Lowest level of a polyomino of 18 squares with free, hard and attractive walls

· · · A B · ·
· · C D E F ·
· · G H I J K
L M N O P Q ·
· · · R · · ·

In the union of these 18 unit squares, a particle has the energy ∫|∇ψ|² + ∮αψ², so that ∂ψ/∂n + αψ = 0 on the boundary. Here α = −1 along the top of LM; α = ∞ (hard, ψ = 0) along the bottom of LMN and the right of K; and α = 0 (free, or Neumann) on every other wall. Bound the lowest eigenvalue λ, in the continuum, and decide its sign. How does λ respond to a change of one wall?

Bounds are rounded outwards (lower ones down, upper ones up). Gaps come from the printed numbers.

Along a straight run of squares, the energy per unit probability is at least the lowest level of an interval with the same length and end coefficients.

direction | runs | length | α at the ends | level ≥
along x | AB | 2 | 0, 0 | 0
along x | CDEF | 4 | 0, 0 | 0
along x | GHIJK | 5 | 0, ∞ | 0.098
along x | LMNOPQ | 6 | 0, 0 | 0
along x | R | 1 | 0, 0 | 0
along y | ADHOR | 5 | 0, 0 | 0
along y | BEIP | 4 | 0, 0 | 0
along y | CGN | 3 | 0, ∞ | 0.274
along y | FJQ | 3 | 0, 0 | 0
along y | K | 1 | 0, 0 | 0
along y | L, M | 1 | −1, ∞ | 0

No square's two runs are cheaper than A's, so slicing gives λ ≥ 0.

From above, try a piecewise bilinear ψ with these corner values:

 ·  ·  · 20 20 20  ·  ·
 ·  · 17 18 19 17 16  ·
 ·  · 15 16 16 15 11  0
14 13 10 10 12 13 10  0
 0  0  0  0  9 12 13  ·
 ·  ·  ·  5  4  ·  ·  ·

Summed over A to R, ∫|∇ψ|² = (16 + 34 + 30 + 40 + 52 + 120 + 184 + 160 + 58 + 88 + 664 + 1096 + 816 + 600 + 484 + 52 + 28 + 196)/6 = 2359/3 and ∫ψ² = (13348 + 13012 + 9816 + 10732 + 10126 + 7890 + 5944 + 6640 + 7084 + 5446 + 1324 + 2188 + 1596 + 1200 + 2392 + 4786 + 5194 + 802)/36 = 27380/9. The integral of ψ² is 946/3 where α = −1. So λ ≤ 4239/27380 ≤ 0.1549.

Hersch's method gives each shared edge its own number p, and adds p∫ψ² over that edge to the energy on one side and −p∫ψ² on the other, which changes nothing in total. Each square then separates into intervals with these Robin coefficients at their ends (α at walls), and λ is at least the lowest square's level. The table gives each interval's two coefficients and its ground state, with rounded constants and coordinates measured within the square, and adds up the exact levels, each rounded down.

square | x ends: ground state | y ends: ground state | level ≥
A | (0, 0.01): cos(0.0998x) | (0.1, 0): cos(0.311(1−y)) | 0.009 + 0.096 = 0.105
B | (−0.01, 0): cosh(0.100(1−x)) | (0.12, 0): cos(0.340(1−y)) | −0.011 + 0.115 = 0.104
C | (0, −0.06): cosh(0.247x) | (0.18, 0): cos(0.412(1−y)) | −0.062 + 0.169 = 0.107
D | (0.06, 0.01): cos(0.263x − 0.22) | (0.15, −0.1): cos(0.186y − 0.68) | 0.068 + 0.034 = 0.102
E | (−0.01, 0.15): cos(0.364x + 0.027) | (0.1, −0.12): cosh(0.179y + 0.63) | 0.132 − 0.033 = 0.099
F | (−0.15, 0): cosh(0.397(1−x)) | (0.29, 0): cos(0.514(1−y)) | −0.158 + 0.264 = 0.106
G | (0, −0.09): cosh(0.305x) | (0.49, −0.18): cos(0.448y − 0.83) | −0.093 + 0.200 = 0.107
H | (0.09, −0.05): cos(0.187x − 0.45) | (0.26, −0.15): cos(0.262y − 0.78) | 0.035 + 0.068 = 0.103
I | (0.05, 0.09): cos(0.371x − 0.13) | (0.07, −0.1): cosh(0.193y + 0.38) | 0.137 − 0.038 = 0.099
J | (−0.09, 0.96): cos(0.776x + 0.12) | (−0.19, −0.29): cosh(0.709y − 0.27) | 0.601 − 0.503 = 0.098
K | (−0.96, ∞): sin(0.345(1−x)) | (0, 0): 1 | 0.119
L | (0, 0.11): cos(0.326x) | (∞, −1): y | 0.106
M | (−0.11, 0.25): cos(0.328x + 0.32) | (∞, −1): y | 0.107
N | (−0.25, −0.81): cosh(1.13x − 0.23) | (∞, −0.49): sin(1.18y) | −1.274 + 1.382 = 0.108
O | (0.81, −0.11): cos(0.702x − 0.86) | (−0.11, −0.26): cosh(0.623y − 0.18) | 0.492 − 0.389 = 0.103
P | (0.11, 0.07): cos(0.421x − 0.26) | (0, −0.07): cosh(0.268y) | 0.176 − 0.072 = 0.104
Q | (−0.07, 0): cosh(0.268(1−x)) | (0, 0.19): cos(0.423y) | −0.072 + 0.178 = 0.106
R | (0, 0): 1 | (0, 0.11): cos(0.326y) | 0.106

Hence λ ≥ 0.098, set by J. Subdividing tightens this. Each row below uses the optimal p on its grid for the lower bound, and Rayleigh–Ritz with piecewise biquadratic functions for the upper one. The best trial state's kinetic energy is 0.242. Graded parts grow as 1:3:5:… from both ends.

parts per side | numbers p | functions | lower | upper | gap/kinetic energy | time
1 | 24 | 87 | 0.104 | 0.139 | 14% | 10 ms
2 equal | 120 | 319 | 0.114 | 0.135 | 8.7% | 20 ms
4 graded | 528 | 1215 | 0.1222 | 0.1310 | 3.6% | 60 ms
8 graded | 2208 | 4735 | 0.1260 | 0.1296 | 1.5% | 0.3 s
16 graded | 9024 | 18687 | 0.1276 | 0.1291 | 0.62% | 1.6 s

The attraction is too weak to pull λ below zero, which slicing is the first to prove.

With a single wall changed, the same two methods give these enclosures of λ, for seven of the 18 walls.

wall | α | lower | upper
top of LM | −1 → 0 | 0.1399 | 0.1420
bottom of LMN | ∞ → 0 | −1.065 | −1.064
right of K | ∞ → 0 | 0.0698 | 0.0715
bottom of R | 0 → ∞ | 0.1420 | 0.1430
top of K | 0 → ∞ | 0.1593 | 0.1644
right of B | 0 → ∞ | 0.2519 | 0.2589
bottom of K | 0 → ∞ | 0.1556 | 0.1599